Closed-form bounds for a C₂₃H₁₇ radical with four hexagons in the Hubbard model

The molecule is C₂₃H₁₇, with the SMILES C=Cc1ccccc1[CH]c1ccc2ccc3ccccc3c2c1. Its 23 carbons, numbered in that order, have one π orbital each, and the 26 bonds are 1–2–…–23, 3–8, 10–23, 13–22 and 16–21. The Hamiltonian is H = −t Σ hᵢⱼ + U Σ nᵢ↑nᵢ↓, where hᵢⱼ = Σσ (c†ᵢσ cⱼσ + h.c.) hops along a bond. Here t = 1 and U = 3, so energies are in units of t.

We bracket E₀, the lowest energy of this finite lattice model with 23 π electrons, from the bond graph and its spectrum. Working figures are rounded, while bounds come from interval arithmetic.

Bounds are rounded outwards (lower ones down, upper ones up), and working figures to the nearest. Gaps and percentages come from the printed bounds.

The graph is bipartite, with the 12 atoms 1, 3, 5, 7, 9, 11, 13, 15, 17, 19, 21 and 23 on one sublattice and 11 on the other, so by Lieb's theorem the ground state has spin 1/2. Its adjacency matrix A has one zero eigenvalue, and the others are ±x, where y = x² solves y¹¹ − 26y¹⁰ + 289y⁹ − … − 296 = 0. So x = 2.45923, 2.26272, 1.99242, 1.63608, 1.41421, 1.37596, 1.26290, 1.07834, 0.77004, 0.73934 and 0.62868. Dropping the repulsion gives E₀ ≥ −2Σx ≥ −31.240.

Langer and Mattis's bound splits H − 17.25 by spin, into two copies of Tσ + 0.75Σsᵢ(nᵢσ − ½), where Tσ is one spin's hopping and sᵢ = 2nᵢ,−σ − 1 = ±1 is conserved. With s the diagonal matrix of those signs, each is at least −½tr√(A² + 0.5625 − 0.75(As + sA)). Changing sign on one sublattice reverses only the last term, so by concavity it can be dropped:
E₀ ≥ 17.25 − tr√(A² + 0.5625) ≈ 17.25 − 2(2.5711 + 2.3838 + 2.1289 + 1.7998 + 1.6008 + 1.5671 + 1.4688 + 1.3135 + 1.0749 + 1.0531 + 0.9786) − 0.75 = −19.3808, and the certified bound is E₀ ≥ −19.381.

Counting closed walks avoids the eigenvalues. From tr A² = 52, Jensen's inequality gives E₀ ≥ 17.25 − 23√(52/23 + 0.5625) ≥ −21.397. The graph has 26 bonds, 36 two-bond paths, 50 three-bond paths, seven three-armed stars and four 6-cycles, so tr A⁴ = 2×26 + 4×36 = 196 and tr A⁶ = 2×26 + 12×36 + 6×50 + 12×7 + 12×4 = 916. The Gauss rule with these moments of y = x² has nodes at the roots of 451y² − 2719y + 2304, 1.0199 and 5.0089, with weights 15.8448 and 7.1552. It can only overestimate √(y + 0.5625), whose fourth derivative is negative, so E₀ ≥ −19.571, which recovers 91% of the 2.016 that Jensen lost.

For upper bounds, let the two spins fill the negative levels of −A with opposite staggered potentials ±Δ. At Δ = 0.9, with ω = √(x² + Δ²), each eigenvalue ±x contributes −x²/ω to the hopping energy and Δ/ω to the total staggered moment.

x | eigenvalues | ω | x²/ω | Δ/ω
2.45923 | 2 | 2.6187 | 2.3095 | 0.3437
2.26272 | 2 | 2.4351 | 2.1025 | 0.3696
1.99242 | 2 | 2.1863 | 1.8157 | 0.4117
1.63608 | 2 | 1.8673 | 1.4335 | 0.4820
1.41421 | 2 | 1.6763 | 1.1931 | 0.5369
1.37596 | 2 | 1.6442 | 1.1515 | 0.5474
1.26290 | 2 | 1.5508 | 1.0284 | 0.5803
1.07834 | 2 | 1.4046 | 0.8279 | 0.6408
0.77004 | 2 | 1.1845 | 0.5006 | 0.7598
0.73934 | 2 | 1.1647 | 0.4693 | 0.7727
0.62868 | 2 | 1.0978 | 0.3600 | 0.8198
0.00000 | 1 | 0.9000 | 0.0000 | 1.0000

The hopping energy is −26.3840, and the moment per atom is m = 0.58823. Each atom's double occupancy is (1 − mᵢ²)/4, and uneven moments only lower the total, so this spin-density wave's repulsion is at most 17.25(1 − m²) ≈ 11.2812, and E₀ ≤ −15.102. A self-consistent unrestricted determinant reaches −15.169, with |n↑ − n↓| = 0.77 (1), 0.67 (9), 0.62 (2, 23), 0.60 (7, 11, 15), 0.59 (4, 12, 14, 17), 0.58 (5, 20), 0.57 (6, 19), 0.56 (18), 0.50 (3), 0.49 (8), 0.48 (10, 22), 0.47 (13, 21) and 0.46 (16) on the atoms in brackets.

A product of singlets puts the six-electron ground state on the hexagons {3, 4, 5, 6, 7, 8}, {10, 11, 12, 13, 22, 23} and {16, 17, 18, 19, 20, 21} (at most −4.4333 each) and the two-electron one on 1–2 and 14–15 (1.5 − √6.25 = −1.0000 each), and leaves one electron on atom 9. The other six bonds average to zero, so E₀ ≤ −15.299.

With the product of singlets, −19.381 ≤ E₀ ≤ −15.299, a gap of 27% of that state's binding energy from separate atoms. Redoing the closed-form constructions at other U gives:

U | E₀ ≥ | ≤ spin-density wave | ≤ product of singlets | gap to the best of these
0.5 | −28.636 | −28.370 | −25.356 | 0.94%
1 | −26.315 | −25.507 | −22.926 | 3.2%
2 | −22.434 | −19.849 | −18.700 | 13%
4 | −16.954 | −11.960 | −12.662 | 34%
8 | −10.967 | −6.353 | −7.088 | 55%
16 | −6.164 | −3.230 | −3.673 | 68%